The best shape of cluster for the Hubbard model on the square lattice with diagonal bonds at n = 1

Spin-½ electrons move on an infinite two-dimensional lattice. The bond vectors, in the lattice basis, are of two types:
  α (sides): (1,0), (0,1), with t = 1
  β (diagonals): (1,1), (1,−1), with t = −0.5
Each site has eight bonds.

  H = −Σ_bonds t T_ij + Σ_sites U d_i,

with T_ij = Σ_σ (c†_iσ c_jσ + h.c.), n_i = n_i↑ + n_i↓ and d_i = n_i↑ n_i↓. Here U = 6. There is n = 1 electron per site, and e is the ground-state energy per site.

Which of these clusters of six sites gives the highest lower bound on e? Sites are named by position, so 10 is the site at (1,0).
  (a) 00 02 04 11 13 21
  (b) 02 10 11 13 22 32
  (c) 02 03 10 11 21 31
  (d) 00 01 02 11 20 22
  (e) 00 01 02 03 04 11
  (f) 02 03 10 11 20 21
  (g) 00 01 02 10 11 20
  (h) 01 02 10 11 12 21
  (i) 00 01 02 10 11 12

Bounds are rounded outwards (lower ones down, upper ones up), and a tiny safety margin can shift even round values. Gaps come from the printed numbers.

Averaging a ground state over the lattice's symmetries keeps its energy and gives equivalent terms equal means. So if a cluster operator h has the same total coefficient, for each type of term, as one cell of H − μ Σ n_i, then e − μ = ⟨h⟩, which is at least the lowest level λ of h over all sectors of particle number and Sᶻ. Each bound has its own best μ, and a cluster's means refer to a mixture of the lowest states of h with the right density. A cell has two α bonds and two β bonds, so with the sites numbered as listed, equal weights are:
cluster | bonds | shape | weight of a bond (α, β) | of a site
(a) | α 46, β 14 24 25 35 | tree | 2, 1/2 | 1/6
(b) | α 23 56, β 13 14 35 45 | 4-ring, two dangling sites | 1, 1/2 | 1/6
(c) | α 12 34 45 56, β 14 35 | triangle, three dangling sites | 1/2, 1 | 1/6
(d) | α 12 23 24, β 14 34 45 46 | two triangles, two dangling sites | 2/3, 1/2 | 1/6
(e) | α 12 23 26 34 45, β 16 36 | two triangles, two dangling sites | 2/5, 1 | 1/6
(f) | α 12 34 35 46 56, β 14 36 45 | four triangles, two dangling sites | 2/5, 2/3 | 1/6
(g) | α 12 14 23 25 45 46, β 15 24 35 56 | six triangles | 1/3, 1/2 | 1/6
(h) | α 12 14 25 34 45 46, β 13 15 24 36 56 | seven triangles | 1/3, 2/5 | 1/6
(i) | α 12 14 23 25 36 45 56, β 15 24 26 35 | eight triangles | 2/7, 1/2 | 1/6

Upper bounds come from trial states. Uncorrelated sites, filled at random so as to minimize just the on-site terms, have energy 0. A Hartree–Fock state in a doubled cell (local spins up to 0.41, hardly any net spin) gives e ≤ −0.5926. Separate strips holding 3/4 of the bonds, in matrix-product states of bond dimension 120, give e ≤ −0.5764. A gap is the distance from a lower bound to −0.5926, relative to the energy 0.5926 gained over the uncorrelated sites.

Each bound is at its best μ. N lists the particle numbers in one optimal mixture, with uncertified probabilities.
cluster | equal weights | optimized weights | gap | N | seconds
(a) | −3.8895 | −2.9886 | 404% | 3 (0.104), 4 (0.048), 5 (0.084), 6 (0.512), 7 (0.014), 8 (0.234), others (0.004) | 2
(b) | −3.4363 | −2.9813 | 403% | 6 | 0.5
(c) | −2.4143 | −1.8466 | 212% | 5 (0.09), 6 (0.82), 7 (0.09) | 1
(d) | −2.0421 | −1.5479 | 161% | 6 | 0.6
(e) | −1.9183 | −1.5467 | 161% | 5 (0.08), 6 (0.84), 7 (0.08) | 2
(f) | −1.6154 | −1.2123 | 105% | 4 (0.01), 5 (0.06), 6 (0.86), 7 (0.05), 8 (0.02) | 0.9
(g) | −1.4267 | −1.0841 | 83% | 6 | 0.8
(h) | −1.3758 | −1.0693 | 80% | 6 | 0.7
(i) | −1.1454 | −1.0403 | 76% | 6 | 0.4

Cluster (i) is best either way. Here a cluster with more bonds always gives the better optimized bound. Reweighting helps (a) most, by 0.9009.

The weights of (a), at μ = 3, round to
  h = −2 T_46 + 0.5 T_14 + 0.5 T_24 + 4.29 d_4 + 1.71 d_6 − 2.15 n_4 − 0.85 n_6.
With 0, 1, 2, … electrons the lowest levels are about 0.00, −3.69, −5.980, −5.989, −5.989, −5.989, −5.989, −5.989, −5.989, −5.989, −5.979, −3.69, 0.00. The proved minimum gives e ≥ −5.9886 + 3 = −2.9886.

The weights of (h), at μ = 1.93, round to
  h = −0.73(T_12 + T_25)/2 − 0.99(T_14 + T_45)/2 − 0.28(T_34 + T_46)/2 + 0.14(T_13 + T_56)/2 + 0.41 T_15 + 0.42 T_24 + 0.03 T_36 + 2.33(d_1 + d_5)/2 + 0.95 d_2 + 0.36(d_3 + d_6)/2 + 2.36 d_4 − 0.66(n_1 + n_5)/2 − 0.22 n_2 − 0.18(n_3 + n_6)/2 − 0.87 n_4.
The levels are about 0.00, −1.28, −2.03, −2.63, −2.83, −2.989, −3.002, −2.978, −2.84, −2.57, −2.20, −0.22, 2.14. The proved minimum gives e ≥ −3.0020 + 1.93 = −1.0720. A separate certificate, not shown, has less rounded coefficients, and its own minimum over all particle numbers gives −1.0693.

For (i), at μ = 1.67, h is the sum over rows of the coefficient times the average of the operators.
operators | equal share | mean at equal shares (uncertified) | optimized coefficient, rounded
T_ij on α bonds, total −2:
  T_12, T_23, T_45, T_56 | 4/7 | 0.99 | −1.09
  T_14, T_36 | 2/7 | 0.84 | −0.33
  T_25 | 1/7 | 0.15 | −0.58
d_i, total 6:
  d_1, d_3, d_4, d_6 | 2/3 | 0.12 | 1.71
  d_2, d_5 | 1/3 | 0.11 | 4.29
n_i, total −1.67:
  n_1, n_3, n_4, n_6 | 2/3 | 1.01 | −0.2
  n_2, n_5 | 1/3 | 0.99 | −1.47
The terms that leave no choice add (T_15 + T_24 + T_26 + T_35)/4.
The levels are about 0.00, −1.32, −2.09, −2.35, −2.54, −2.707, −2.710, −2.58, −2.43, −1.98, −1.46, 0.36, 2.66. The proved minimum gives e ≥ −2.7105 + 1.67 = −1.0405. A separate certificate with less rounded coefficients gives −1.0403. Equal weights let ⟨T_12⟩ exceed ⟨T_25⟩ by 0.84, and the optimum brings both to about 0.83.

The gap 0.4477 of (i) splits among the terms of H by the difference of their uncertified means:
term | coefficient per site | mean in the bound | in the best trial state | part of the gap
T_ij on α bonds | −2 | 0.8321 | 0.5326 | 0.599
T_ij on β bonds | 1 | −0.0189 | 0.0000 | 0.019
d_i | 6 | 0.1072 | 0.0788 | −0.170

Two shapes can share H, each adding its own λ. Pairing (i) with (h) gives −1.0344, and pairing it with (a), (b), (c), (d), (e), (f) or (g) gains nothing at this precision.

Result: −1.0344 ≤ e ≤ −0.5926, a gap of 75%. The lower bound comes from pairing (i) with (h), by a separate certificate that is not shown.

With U set to zero, the optimized bounds become (a) −4.2427, (b) −4.2427, (c) −3.0001, (d) −2.7081, (e) −2.7081, (f) −2.0001, (g) −2.0001, (h) −2.0001 and (i) −2.0001, so now (f), (g), (h) and (i) tie for best.